Quantum Max Cut on a graph with 7 vertices and 12 edges

On 7 qubits, hᵢⱼ = (1 − SWAPᵢⱼ)/2 projects on a singlet. Bound the top eigenvalue λ of Σ hᵢⱼ over the 12 edges 1–2, 1–3, 2–3, 2–5, 3–4, 3–7, 4–5, 4–6, 4–7, 5–6, 5–7, 6–7.

Bounds are rounded outwards (lower ones down, upper ones up). Percentages come from the printed bounds, and the share of λ that the matching achieves is rounded down.

Any state's score bounds λ from below. A maximum cut, {1,2,4,7} | {3,5,6}, misses 1–2, 4–7, 5–6, and scores 9/2 as a product state. Singlets on the matching 2–5, 3–7, 4–6 leave 1/4 on the other edges, and score 3 + 9/4 = 5.25.

From above, a star of d edges has Σh ≤ (d+1)/2, so the positive parts of 2⟨h⟩ − 1 form a fractional matching. Its dual, yᵢ + yⱼ ≥ 1 with y = 1/2 on every vertex, gives λ ≤ (12 + 3.5)/2 = 7.75.

Squares of Hermitian operators are nonnegative, and expand by h² = h and {hᵢⱼ, hᵢₖ} = (hᵢⱼ + hᵢₖ − hⱼₖ)/2. Images are under (4 7).
  (6 − 3h₁₂ − 2h₂₃ − 4h₂₅)² = 36 − 18h₁₂ − 13h₂₃ − 22h₂₅ − 3h₁₃ − 6h₁₅ − 4h₃₅, weight 7
  (6 − 3(h₁₃ + h₃₄ + h₃₇) − h₂₃)² = 36 − 16.5(h₁₃ + h₃₄ + h₃₇) − 6.5h₂₃ − 1.5(h₁₂ + h₂₄ + h₂₇) − 4.5(h₁₄ + h₁₇ + h₄₇), weight 7
  (8 − 4h₃₄ − 3h₄₅ − 5(h₄₆ + h₄₇))² = 64 − 22h₃₄ − 18h₄₅ − 25(h₄₆ + h₄₇) − 6h₃₅ − 10(h₃₆ + h₃₇) − 7.5(h₅₆ + h₅₇) − 12.5h₆₇, weight 6, 2 images
  (3 − 2h₂₅ − (h₄₅ + h₅₆ + h₅₇))² = 9 − 5h₂₅ − 3(h₄₅ + h₅₆ + h₅₇) − (h₂₄ + h₂₆ + h₂₇) − 0.5(h₄₆ + h₄₇ + h₆₇), weight 30
  (3 − 2(h₁₂ + h₁₃ + h₂₃))² = 9 − 6(h₁₂ + h₁₃ + h₂₃), weight 29
  (3 − 2(h₄₅ + h₄₆ + h₅₆))² = 9 − 6(h₄₅ + h₄₆ + h₅₆), weight 11, 2 images
The weighted sum is ≥ 0, with constant 7×36 + 7×36 + 2×6×64 + 30×9 + 29×9 + 2×11×9 = 2001. Dropping non-edges, each coefficient of −h should reach 309:
  1–2: 7×18 + 7×1.5 + 29×6 = 310.5
  1–3: 7×3 + 7×16.5 + 29×6 = 310.5
  2–3: 7×13 + 7×6.5 + 29×6 = 310.5
  2–5: 7×22 + 30×5 = 304, short by 5
  3–4, 3–7: 7×16.5 + 6×22 + 6×10 = 307.5, short by 1.5 each
  4–5, 5–7: 6×18 + 6×7.5 + 30×3 + 11×6 = 309
  4–6, 6–7: 6×25 + 6×12.5 + 30×0.5 + 11×6 = 306, short by 3 each
  4–7: 7×4.5 + 2×6×25 + 30×0.5 = 346.5
  5–6: 2×6×7.5 + 30×3 + 2×11×6 = 312
Since h ≤ 1, λ ≤ (2001 + 14)/309 < 6.5211.

Diagonalization certifies 6.04564 ≤ λ ≤ 6.04565. Measured from the lower end, the stars are 28% off and these squares 7.9%. At level k of a hierarchy, a semidefinite program finds the best sum of squares of degree-k polynomials in Paulis or swaps:
  Pauli level 1 (16 moments): λ ≤ 7.8163, 29% off
  swap level 1 (81 moments): λ ≤ 6.1587, 1.9% off
  Pauli level 2 (81 moments): λ ≤ 6.0850, 0.65% off
  swap level 2 (141 moments, 0.6 s): λ ≤ 6.04565, <0.001% off

Uncertified ⟨h⟩ at swap level 1 (in brackets, the top eigenstate), for one edge of each symmetry class: 0.51 (0.43) on 1–2, 0.41 (0.31) on 1–3, 0.49 (0.60) on 2–3, 0.79 (0.80) on 2–5, 0.66 (0.66) on 3–4, 0.51 (0.52) on 4–5, 0.69 (0.74) on 4–6, 0.06 (0.00) on 4–7, 0.18 (0.08) on 5–6. The relaxation puts 7.646 on the 21 pairs within {1…7}, where a total spin ≥ 1/2 allows (7 − 1)(7 + 3)/8 = 7.5. That constraint alone gives 6.1175, closing 36% of the gap.

Total spin 7/2 scores 0. For each lower total spin S, the top eigenvalue, and its bound from swap level 1 with ⟨hS²⟩ = S(S+1)⟨h⟩ imposed:
  S = 5/2, irrep [6,1], dimension 7 − 1 = 6: 3.014; bound 3.014
  S = 3/2, irrep [5,2], dimension 21 − 7 = 14: 5.096; bound 5.131
  S = 1/2, irrep [4,3], dimension 35 − 21 = 14: 6.046; bound 6.101
Only S = 1/2 has a bound reaching λ.

By the printed squares alone, the matching achieves 5.25/6.5211 ≥ 80.5% of λ.